Bosons with frustrated hopping on the zigzag chain at filling 1

Each site of the infinite zigzag chain (short bonds join i to i + 1, and long bonds i to i + 2) holds any number of bosons, n = b†b. A site has 2 short bonds and 2 long bonds.
H = Σ_short K_ij + ¼ Σ_long K_ij + Σ u_i, with K_ij = b_i†b_j + h.c. and u = 4n(n − 1).
Bound e, the lowest energy per site at mean density ⟨n⟩ = 1.

Bounds and percentage ranges are rounded outwards (lower ends down, upper ends up). Gaps and other percentages come from the printed numbers.

Anderson's bound writes H as a sum of overlapping cluster Hamiltonians h, each at least its lowest level. A chemical potential handles the density: replacing u by v = u − 0.1n shifts e by −0.1. Each h conserves N = Σ n, so small N can be diagonalized (levels at or near the minimum are rounded down, to certified floors). For the tail of large N, h is bounded by a sum of one-site floors, since ±K_ij ≤ n_i + n_j.
A short bond has h = K₁₂ + 0.4(v₁ + v₂). On |0, 2⟩, |1, 1⟩, |2, 0⟩ it is [3.12, √2, 0; √2, −0.08, √2; 0, √2, 3.12]. For N = 0…2 the lowest levels are 0, −1.04, −1.04125. For whole n the floor is 1.6n² − 2.64n ≥ 2n − 3.04 on each end, so h ≥ 2N − 6.08, which is at least −0.08 from N = 3 on.
A long bond has 1/4 times the h of a short bond.
So e ≥ 0.1 − 1.04125 − 0.26032 ≥ −1.2016.

For the star of bonds around a site, let h be 0.65u − 1.92n at the centre, plus the mean of 0.31u − 0.74n + K over its 2 short neighbours, plus the mean of 0.04u − 0.11n + 0.25K over its 2 long neighbours. For N = 0…8 the lowest levels are 0, −2.2067, −2.9267, −3.3414, −3.4665, −3.53927, −3.5225, −3.4402, −3.2825, and none is below −3.0551 from there to N = 13. For whole n the floor is 2.6n² − 5.77n ≥ 0.6n − 3.77 on the centre, 0.62n² − 1.49n ≥ 0.6n − 1.7 on each of 2 tips and 0.08n² − 0.26n ≥ 0.6n − 2.3 on each of 2 tips, so h ≥ 0.6N − 11.77, which is at least −3.37 from N = 14 on. The stars add up to H with u replaced by u − 2.77n, so e ≥ 2.77 − 3.53927 ≥ −0.7693.

Trial states bound e from above. The best Gutzwiller product of one-site states that was found has probabilities P(0), P(1), … ≈ 0.024, 0.952, 0.024, <0.001, … with |⟨b⟩| = 0.37; its phases are optimized over a 2-site cell. From its unrounded amplitudes, on-site energy 0.19387 and hopping −0.20285 give e ≤ −0.0089. Products of clusters of 2 sites, holding 1/2 of the short bonds, give −0.2360. Matrix-product states of bond dimension 2, 4, 8 and 12 give −0.2331, −0.4121, −0.4128 and −0.4129.

In the table, a cluster's bonds first have equal weights within a class, each with its share of its ends. Then each u, n and bond gets its own weight. The chemical potential is optimized for every entry. Sectors up to the listed N are certified one by one. A star's rim is the bonds among its tips. An asterisk means that the tail's floor is reached, so a higher N could do better. Gaps from the reweighted bounds to −0.4129 are relative to T = 0.730, the size of the hopping energy in the matrix-product state.
clusters | sites | N ≤ | states in the largest sector | e ≥ (equal) | e ≥ (reweighted) | gap | seconds
bonds | 2, 2 | 24 | 25 | −1.2016 | −1.2016 | 108% | 0.3
pairs of adjacent bonds of one class | 3, 3 | 6 | 28 | −0.9649 | −0.9332 | 71% | 0.2
triangles | 3 | 6 | 28 | −0.5539 | −0.4878 | 10% | 0.1
two triangles on one bond | 4 | 12 | 455 | −0.5045 | −0.4397 | 3.7% | 1
stars | 5 | 14 | 3060 | −0.8019 | −0.7693 | 49% | 24
stars with their rims | 5 | 14 | 3060 | −0.4827 | −0.4230* | 1.4% | 21
6 consecutive sites | 6 | 11 | 4368 | −0.4690 | −0.4296* | 2.3% | 49

For the stars with their rims, leaving the weights of n, of u or of the bonds unoptimized gives −0.4469, −0.4646 or −0.4329. With all weights free, also making equivalent sites agree on every P(n) up to n = 4 gives −0.4218. Thus −0.4218 ≤ e ≤ −0.4129, and the Gutzwiller bound is too high by 55% to 57% of T.

With the hopping scaled by s, using reweighted stars with their rims:
s | e ≥ | Gutzwiller e ≤ | its largest |⟨b⟩|
1/4 | −0.0315 (limited by the tail) | 0.0000 | 0
1/2 | −0.1188 (limited by the tail) | 0.0000 | 0
3/4 | −0.2521 (limited by the tail) | 0.0000 | 0
5/4 | −0.6247 (limited by the tail) | −0.1128 | 0.63
3/2 | −0.8520 (limited by the tail) | −0.2896 | 0.73
2 | −1.3695 (limited by the tail) | −0.7597 | 0.83
As e is concave in s, the true hopping energy at s = 1 is at least (−0.6247 + 0.4129)/0.25 = −0.8472 and at most (−0.4129 + 0.2521)/0.25 = −0.6432.